A stack of three layers of electrons and holes

Fermions with the Coulomb interaction fill parallel planes, each with density 1/(πr_s²) and a neutralizing background in that plane, with no tunnelling. In Hartree units, we bound the ground-state energy per particle, ε, for d = 2, 3 and 10.

Layer | Height z | Charge | r_s | Flavours | Principal masses
1 | 0 | −1 | 8 | 2 | 1, 2
2 | d | 1 | 3 | 2 | 1
3 | 2d | −1 | 3 | 6 | 1, 2

Bounds on ε are rounded outwards (lower ones down, upper ones up). Gaps and the trial's gain come from the printed numbers.

A layer with ν flavours has kinetic energy at least t = 1/(ν m r_s²), and its Fermi sea has the exchange energy −8/(3π√ν r_s), with m the masses' geometric mean and exchange reduced by the ellipse. From above, each layer is independently a sea, a polarized sea or a crystal (a polarized determinant of Gaussians on a triangular lattice). Let x be its share of the particles.

Layer | Share x | t | Exchange | Best state | Kinetic | Potential
1 | 9/137 | 0.00552 | −0.0745 | crystal | 0.0203 | −0.1218
2 | 64/137 | 0.05556 | −0.200 | polarized | 0.1111 | −0.2829
3 | 64/137 | 0.01309 | −0.115 | polarized | 0.0786 | −0.2808
So Σxt = 0.03243 and ε ≤ −0.181.

From below (Onsager, Lieb–Narnhofer), smear each charge of layer i, and its background, over a ball of radius Rᵢ, and let zᵢⱼ be the layers' distances. By Newton's theorem that can only lower repulsion, and leaves attraction alone if Rᵢ + Rⱼ ≤ zᵢⱼ. The smeared energy is positive, once the self-energies 3x/(5R) are added. A sheet's potential is −2πn|z|, so unsmearing the backgrounds costs xᵢ⟨|zᵢⱼ + h − h′| − zᵢⱼ⟩/r_s,j² for each ordered pair of layers, h and h′ being heights in their balls. Within a layer that's 18xR/(35r_s²). For hollow shells 3/5 and 18/35 become 1/2 and 2/3.

d = 2 | 1 | 2 | 3
R | 1.03 | 0.97 | 1.03
R/r_s | 0.13 | 0.32 | 0.34
self-energy | 0.03827 | 0.28896 | 0.27213
own background | 0.00054 | 0.02589 | 0.02750
Opposite charges about touch for 1–2 (1.03 + 0.97 ≤ 2) and 2–3 (0.97 + 1.03 ≤ 2). No two layers' balls overlap. So ε ≥ 0.03243 − 0.59936 − 0.05393, which certifies −0.621.

d = 3 | 1 | 2 | 3
R | 1.55 | 1.45 | 1.55
R/r_s | 0.19 | 0.48 | 0.52
self-energy | 0.02543 | 0.19330 | 0.18083
own background | 0.00082 | 0.03871 | 0.04138
Opposite charges about touch for 1–2 (1.55 + 1.45 ≤ 3) and 2–3 (1.45 + 1.55 ≤ 3). No two layers' balls overlap. So ε ≥ 0.03243 − 0.39956 − 0.08091, which certifies −0.449.

d = 10 | 1 | 2 | 3
R | 6.8 | 3.2 | 3.2
R/r_s | 0.85 | 1.1 | 1.1
self-energy | 0.00580 | 0.08759 | 0.08759
own background | 0.00359 | 0.08542 | 0.08542
Opposite charges about touch for 1–2 (6.8 + 3.2 ≤ 10). No two layers' balls overlap. So ε ≥ 0.03243 − 0.18098 − 0.17443, which certifies −0.323.

ε ≥ | d = 2 | d = 3 | d = 10
equal shells | −0.538 (R = 1) | −0.406 (R = 1.5) | −0.342 (R = 2.7)
unequal shells | −0.537 | −0.406 | −0.337
unequal balls | −0.621 | −0.449 | −0.323
best gap/0.213, the trial's gain over Σxt | 167% | 106% | 67%